A quantum dot of 13 unit cubes in two layers

Layer 1:
A · · ·
B C D ·
E F G H
I · · ·

Layer 2:
· · · ·
· · · ·
J K · ·
L M · ·

Layers are stacked along z, with x to the right and y up the page. Bound the lowest eigenvalue λ of the continuum −∇² in the union of A to M, with ψ = 0 on its surface. How much does λ rise when one cube is removed?

Bounds, including those on each rise, are rounded outwards (lower ones down, upper ones up). Gaps and rises come from the printed bounds.

Enlarging the dot lowers λ, so the enclosing 4×4×2 box gives λ ≥ π²(1/16 + 1/16 + 1/4) ≥ 3.701. The ball of the same volume 13, with a radius just under 1.4587, lies lower too (Faber–Krahn), so λ ≥ π²/1.4587² ≥ 4.638. Along a wall-to-wall chord of length ℓ, the kinetic energy is at least π²/ℓ² per unit probability. Summed over the axis-parallel chords through a point, 1/ℓ² is 1/16 + 1/16 + 1/4 = 3/8 in E; 1/16 + 1/4 + 1/4 = 9/16 in F; 1/4 + 1/4 + 1/4 = 3/4 in J, K and L; 1/16 + 1/9 + 1 = 169/144 in B; 1/16 + 1/4 + 1 = 21/16 in G and I; 1/9 + 1/4 + 1 = 49/36 in C and D; and no less in A, H and M. So λ ≥ 3π²/8 ≥ 3.701.

A plane section, which costs at least its own lowest level (certified separately), can replace two of the chords. Each cube then pays for its section and for the chord normal to it.

normal | sections and their lower bounds | a cheapest cube | λ ≥
x | ABEIJL 4.69; CFKM 8.58; DG 12.33; H 19.73 | E: 4.69 + π²/16 | 5.30
y | EFGHJK 4.69; ILM 9.58; BCD 10.96; A 19.73 | E: 4.69 + π²/16 | 5.30
z | ABCDEFGHI 3.34; JKLM 4.93 | E: 3.34 + π²/4 | 5.80

The inscribed 3×2×1 box BCDEFG gives λ ≤ 49π²/36 ≤ 13.44. A better trial state mixes the normalized ground states of four boxes, each extended by zero: u₁ on BCDEFG (3×2×1, level 13.44), u₂ on EFJK (2×1×2, level 14.81), u₃ on EIJL (1×2×2, level 14.81) and u₄ on JKLM (2×2×1, level 14.81). Where they overlap, (∫uᵢuⱼ, ∫∇uᵢ·∇uⱼ) is (0.291, 1.77) for u₁u₂; (0.0684, 0.0751) for u₁u₃; (0.360, 2.67) for u₂u₃, u₂u₄ and u₃u₄. These are rounded to the safe side, and ψ = 10u₁ + 10u₂ + 8u₃ + 7u₄ has ∫ψ² ≥ 530.464 and ∫|∇ψ|² ≤ 5964.586, so λ ≤ 11.25.

Hersch's method gives each shared face its own number p, and adds p∫ψ² over that face to the energy on one side and −p∫ψ² on the other, which changes nothing in total. Each cube then separates into intervals with these Robin coefficients at their ends (∞ at walls), and λ is at least the lowest cube's level. The table gives each interval's two coefficients and its ground state, with rounded constants and coordinates measured within the cube, and adds up the exact levels, each rounded down.

cube | x ends: ground state | y | z | level ≥
A | (∞, ∞): sin(πx) | (−3.3, ∞): sinh(3.29(1−y)) | (∞, ∞): sin(πz) | 9.86 − 10.83 + 9.86 = 8.89
B | (∞, −0.2): sin(1.43x) | (−1.8, 3.3): sinh(1.77(1−y) + 0.60) | (∞, ∞): sin(πz) | 2.05 − 3.13 + 9.86 = 8.78
C | (0.2, 1.6): cos(1.13x − 0.18) | (−1.7, ∞): sinh(1.55(1−y)) | (∞, ∞): sin(πz) | 1.27 − 2.42 + 9.86 = 8.71
D | (−1.6, ∞): sinh(1.43(1−x)) | (−0.7, ∞): sin(0.921(1−y)) | (∞, ∞): sin(πz) | −2.04 + 0.84 + 9.86 = 8.66
E | (∞, 0.4): sin(1.79x) | (1.4, 1.8): cos(1.58y − 0.73) | (∞, 0.2): sin(1.69z) | 3.20 + 2.48 + 2.85 = 8.53
F | (−0.4, 2.2): sin(0.753(1−x) + 0.33) | (∞, 1.7): sin(2.22y) | (∞, 0.3): sin(1.74z) | 0.56 + 4.94 + 3.03 = 8.53
G | (−2.2, 3.3): sinh(2.19(1−x) + 0.80) | (∞, 0.7): sin(1.92y) | (∞, ∞): sin(πz) | −4.80 + 3.68 + 9.86 = 8.74
H | (−3.3, ∞): sinh(3.29(1−x)) | (∞, ∞): sin(πy) | (∞, ∞): sin(πz) | −10.83 + 9.86 + 9.86 = 8.89
I | (∞, ∞): sin(πx) | (∞, −1.4): sinh(1.14y) | (∞, −1): z | 9.86 − 1.31 = 8.55
J | (∞, 0.2): sin(1.69x) | (0.7, ∞): sin(1.92(1−y)) | (−0.2, ∞): sin(1.43(1−z)) | 2.85 + 3.68 + 2.05 = 8.58
K | (−0.2, ∞): sin(1.43(1−x)) | (1.5, ∞): sin(2.17(1−y)) | (−0.3, ∞): sin(1.35(1−z)) | 2.05 + 4.72 + 1.82 = 8.59
L | (∞, 0.8): sin(1.96x) | (∞, −0.7): sin(0.921y) | (1, ∞): sin(2.03(1−z)) | 3.83 + 0.84 + 4.11 = 8.78
M | (−0.8, ∞): sin(0.759(1−x)) | (∞, −1.5): sinh(1.29y) | (∞, ∞): sin(πz) | 0.57 − 1.66 + 9.86 = 8.77

Hence λ ≥ 8.53, set by E and F, which beats the planes' 5.80. Subdividing tightens this. Each row below uses the optimal p on its grid for the lower bound, and Rayleigh–Ritz with piecewise triquadratic functions for the upper one. Graded parts grow as 1:3:5 from both ends.

parts per side | numbers p | functions | lower | upper | gap/upper | time
1 | 17 | 35 | 8.61 | 10.14 | 15% | 8 ms
2 equal | 224 | 519 | 9.05 | 9.92 | 8.8% | 30 ms
4 equal | 2144 | 5327 | 9.41 | 9.83 | 4.3% | 0.4 s
4 graded | 2144 | 5327 | 9.51 | 9.80 | 3.0% | 0.4 s
6 graded | 7632 | 19415 | 9.63 | 9.79 | 1.6% | 3.6 s

Removing a cube can only raise λ. The same method encloses the new level, here for seven of the cubes, favouring the well-occupied ones, beside the (uncertified) probability that each held before. Rises are measured from [9.63, 9.79].

removed | probability | lower | upper | rise
C | 3.5% | 10.09 | 10.34 | 3.0% to 7.4%
E | 23% | 12.83 | 13.19 | 31% to 37%
F | 17% | 11.85 | 12.06 | 21% to 26%
G, which cuts off H | 0.7% | 9.66 | 9.94 | at most 3.3%
I | 4.2% | 10.47 | 10.78 | 6.9% to 12%
J | 21% | 12.13 | 12.37 | 23% to 29%
K | 14% | 12.12 | 12.37 | 23% to 29%